A one-dimensional cluster A₃B with contact forces

The real line holds three bosons A of mass 1 and one particle B of mass 1. H = Σpᵢ²/2mᵢ + Σgᵢⱼδ(xᵢ − xⱼ) over six pairs (ħ = 1), where g(AA) = −4 and g(AB) = −1. Is A₃B stable, and where is the bottom E of its spectrum?

Decimal bounds, including those on the margin of stability, are rounded outwards (lower ones down, upper ones up). Percentages come from the printed bounds.

A pair of reduced mass μ has the cusp exp(−κ|x|), with κ = −μg: κ(AA) = 4 × 1/2 = 2 and κ(AB) = 1 × 1/2 = 1/2. So A₂ is bound at −½ × 2 × 4 = −4 and AB is bound at −½ × 1/2 × 1 = −1/4.

Hall–Post: the internal kinetic energy is the sum of the pairs' relative ones with weights (mᵢ + mⱼ)/4, and each weight divides that pair's energy. That gives E ≥ −3 × 4/(1/2) − 3 × (1/4)/(1/2) = −51/2 = −25.5000.

Barta: E is at least the least Hψ/ψ of any positive ψ. The product ψ of the six cusps cancels every δ, and decays in each gap at the rate a = Σκ of the pairs spanning it. With vᵢ = −∂ᵢ ln ψ/mᵢ, the two orderings up to reflection have
ordering | a | v | Hψ/ψ = −Σ½mv² | probability
AAAB | 9/2, 5, 3/2 | −9/2, −1/2, 7/2, 3/2 | −81/8 − 1/8 − 49/8 − 9/8 = −35/2 | 3/4
AABA | 9/2, 5, 9/2 | −9/2, −1/2, 1/2, 9/2 | −81/8 − 1/8 − 1/8 − 81/8 = −41/2 | 1/4
The least value, in AABA, proves E ≥ −41/2 = −20.5000. The probabilities go as 1/Πa, and averaging gives E ≤ −73/4 = −18.2500.

The v need not be a gradient. Squaring ∂ᵢ + mᵢvᵢ proves E ≥ −max Σ½mv² whenever the separation speeds of two neighbours, before and after their exchange, add up to at least −2g: 8 for AA and 2 for AB. The optimum rounds to this, with v reversed and negated in mirror images.
ordering | v | Σ½mv²
AAAB | −4.62, −0.62, 3.38, 1.88 | 18.3438
AABA | −4.38, −0.38, 0.62, 4.12 | 18.3438
In AAAB, for instance, AA has 2 × 4 = 8 and AB has −1.5 + 3.5 = 2 with AABA. Hence E ≥ −18.3438.

For an upper bound, let the rate in a gap depend freely on the two groups that it separates: a = 4.5 for A–A₂B, 1.8 for B–A₃ and 5.1 for A₂–AB.
ordering | probability | v | Σ½mv² | contacts Σga
AAAB | 0.7143 | −4.5, −0.6, 3.3, 1.8 | 17.37 | −18 − 20.4 − 1.8 = −40.2
AABA | 0.2857 | −4.5, −0.6, 0.6, 4.5 | 20.61 | −18 − 5.1 − 4.5 = −27.6
The unrounded entries give E ≤ −18.3042, and sums of 3, 8 and 24 such functions, with identical particles told apart and then symmetrized, give −18.3125, −18.3202 and −18.3220 (0.98 s).

Against E ≤ −18.3220, relative gaps are 39% for Hall–Post, 12% for Barta and 0.12% for the unrounded v, whose bound is −18.3438 (40 ms). Uncertified, the optimum's multipliers (and the trial state) give probability 0.687 (0.703) to AAAB and 0.313 (0.297) to AABA, while ⟨δ⟩ is 2.72 (2.72) for AA and 1.35 (1.34) for AB.

The same bound on the fragments gives thresholds of −16 for B + A₃, at least −5.0295 for A + A₂B and −17/4 for A₂ + AB. So A₃B is stable, by at least 2.3220 and at most 2.3438, against B + A₃.